The best order of 8 unequal line charges on a ring

8 classical particles move on a circle of radius 1: 3 of kind A (charge q = 1), 3 of kind B (charge q = 3) and 2 of kind C (charge q = 9). A pair at chord distance r adds −qq′ ln r. Find the order in the ground state, and enclose its energy E₀.

Bounds, including the cost of other orders, are rounded outwards (lower ones down, upper ones up), and the closest rival's energy down and its slack up. Percentages come from the printed bounds.

Clusters first. Each pair is best off diametrically opposite, which gives AA 3 × (−0.6931), AB 9 × (−2.0794), AC 6 × (−6.2383), BB 3 × (−6.2383), BC 6 × (−18.715), CC 1 × (−56.1449). So E₀ ≥ −245.38. The sum of a triple's three such pair energies has the minimum (certified as below) AAA −1.648 (×1), AAB −4.038 (×9), AAC −11.878 (×6), ABB −8.697 (×9), ABC −24.071 (×18), ACC −62.834 (×3), BBB −14.831 (×1), BBC −36.343 (×6), BCC −78.271 (×3). Each pair lies in 6 triples, and dividing the total by 6 gives E₀ ≥ −212.84. The 70 clusters of 4, divided by 15, give −189.89. The 56 clusters of 5, divided by 20, give −172.21.

In a fixed cyclic order a pair's angle θ stays between 0 and 2π, and with r = 2 sin(θ/2) its energy has a second derivative of at least (1/4)qq′. Under shifts δ with Σqδ = 0, the pairs' Taylor terms ½ × (1/4)qq′(δ − δ′)² add up to (15/4)Σqδ², as Σq = 30. So trial angles with net torques G (per radian) bound their whole order by E ≥ E_trial − Σ (1/15)G²/q. Take ABACABBC at 0, 29.1, 58.2, 112.9, 167.3, 196.2, 236.6, 305.3 degrees. For each later particle, a row gives the distance, the pair energy and the torque on that particle, each calculated from the angles.
A₁ | 0.5024, 2.06478, 5.7793 | 0.9727, 0.02771, 0.8983 | 1.6668, −4.598192, 2.9841 | 1.9877, −0.686993, 0.0556 | 1.98, −2.049362, −0.2135 | 1.761, −1.697568, −0.8077 | 0.9188, 0.761695, −8.7
B₂ | 0.5024, 2.06478, 5.7793 | 1.3357, −7.814593, 15.046 | 1.8684, −1.875262, 0.5728 | 1.9873, −6.181176, 0.5087 | 1.9427, −5.976635, −1.1011 | 1.3357, −7.814593, −15.046
A₃ | 0.9188, 0.761695, 8.7 | 1.6292, −0.488116, 0.356 | 1.8672, −1.873257, 0.5758 | 1.9998, −2.079149, 0.0209 | 1.6668, −4.598192, −2.9841
C₄ | 0.9142, 0.807394, 8.7561 | 1.3292, −7.682714, 15.1787 | 1.7634, −15.316056, 7.2235 | 1.9883, −55.669759, −4.3997
A₅ | 0.4991, 2.085026, 5.821 | 1.1371, −0.385506, 2.1703 | 1.8672, −5.619771, 1.7274
B₆ | 0.6906, 3.331797, 12.2306 | 1.6292, −13.179134, 9.6117
B₇ | 1.1285, −3.263856, 19.7532
particle | G | slack
A₁ | 0.0039 | 1.0×10⁻⁶
B₂ | 0.0196 | 8.5×10⁻⁶
A₃ | 0.009 | 5.4×10⁻⁶
C₄ | −0.0285 | 6.0×10⁻⁶
A₅ | 0.0218 | 3.2×10⁻⁵
B₆ | 0.0284 | 1.8×10⁻⁵
B₇ | −0.0167 | 6.2×10⁻⁶
C₈ | −0.0375 | 1.0×10⁻⁵
The rows' pair energies sum to −6.17793 − 27.597479 − 8.277019 − 77.861135 − 3.920251 − 9.847337 − 3.263856. The minimum for ABACABBC is therefore in [−136.94510, −136.94500].

trial for ABACABBC | lower | upper | gap/(Σ_pairs qq′)
equal spacing | −150 | −130 | 5.6%
equilibrium rounded to 5° | −137.11 | −136.81 | 0.085%
equilibrium rounded to 1° | −136.955 | −136.940 | 0.0042%
equilibrium rounded to 0.1° | −136.945096 | −136.945008 | 2.5×10⁻⁵%
Here Σ_pairs qq′ = 354. Measured from the final upper bound, the cluster bounds leave 31%, 21%, 15% and 10%.

The closest rival, ABBACABC, taken at 0, 28.7, 68.2, 96.9, 151.2, 206.4, 236.2, 305.6, has the torques −0.0031, 0.0112, −0.028, −0.0114, 0.0539, −0.0205, 0.0009, −0.0028, so it can't go below its energy less its slack, −136.9062 − 0.0001 = −136.9063. Certifying all 38 orders (up to rotation and reflection) at their equilibria, in interval arithmetic, took 0.04 s. The table has the lowest 14 and the highest two.
rank | order | spacings, each to the nearest degree | E, at least
1 | ABACABBC | 29, 29, 55, 54, 29, 40, 69, 55 | −136.945041
2 | ABBACABC | 29, 39, 29, 54, 55, 30, 69, 54 | −136.9062
3 | ABACBABC | 29, 29, 55, 68, 28, 28, 68, 55 | −136.8668
4 | AABCABBC | 17, 28, 69, 55, 29, 40, 69, 54 | −136.8595
5 | AABCBBAC | 17, 28, 69, 69, 40, 29, 54, 54 | −136.8588
6 | AABACBBC | 17, 27, 29, 54, 69, 41, 69, 54 | −136.8508
7 | ABABCABC | 29, 27, 27, 68, 55, 30, 69, 54 | −136.817
8 | ABABCBAC | 28, 27, 27, 68, 69, 30, 55, 54 | −136.817
9 | AABBCABC | 17, 27, 40, 69, 55, 30, 69, 53 | −136.810
10 | AABBCBAC | 17, 27, 40, 69, 69, 30, 55, 53 | −136.810
11 | AAACBBBC | 17, 17, 54, 69, 40, 40, 69, 54 | −136.806
12 | AACABBBC | 19, 55, 54, 29, 39, 40, 69, 55 | −136.806
13 | AABCBABC | 17, 28, 69, 68, 28, 28, 68, 54 | −136.781
14 | AAABCBBC | 16, 16, 27, 68, 69, 41, 69, 53 | −136.729
37 | AABABCCB | 15, 26, 26, 27, 68, 103, 68, 26 | −135.957
38 | AAABBCCB | 15, 15, 25, 39, 69, 103, 68, 26 | −135.89
The first equilibrium's energy is at most −136.945040. So −136.945041 ≤ E₀ ≤ −136.945040, and the ground state is ABACABBC. Any inequivalent order costs at least 0.038 more, about 0.011% of Σ_pairs qq′.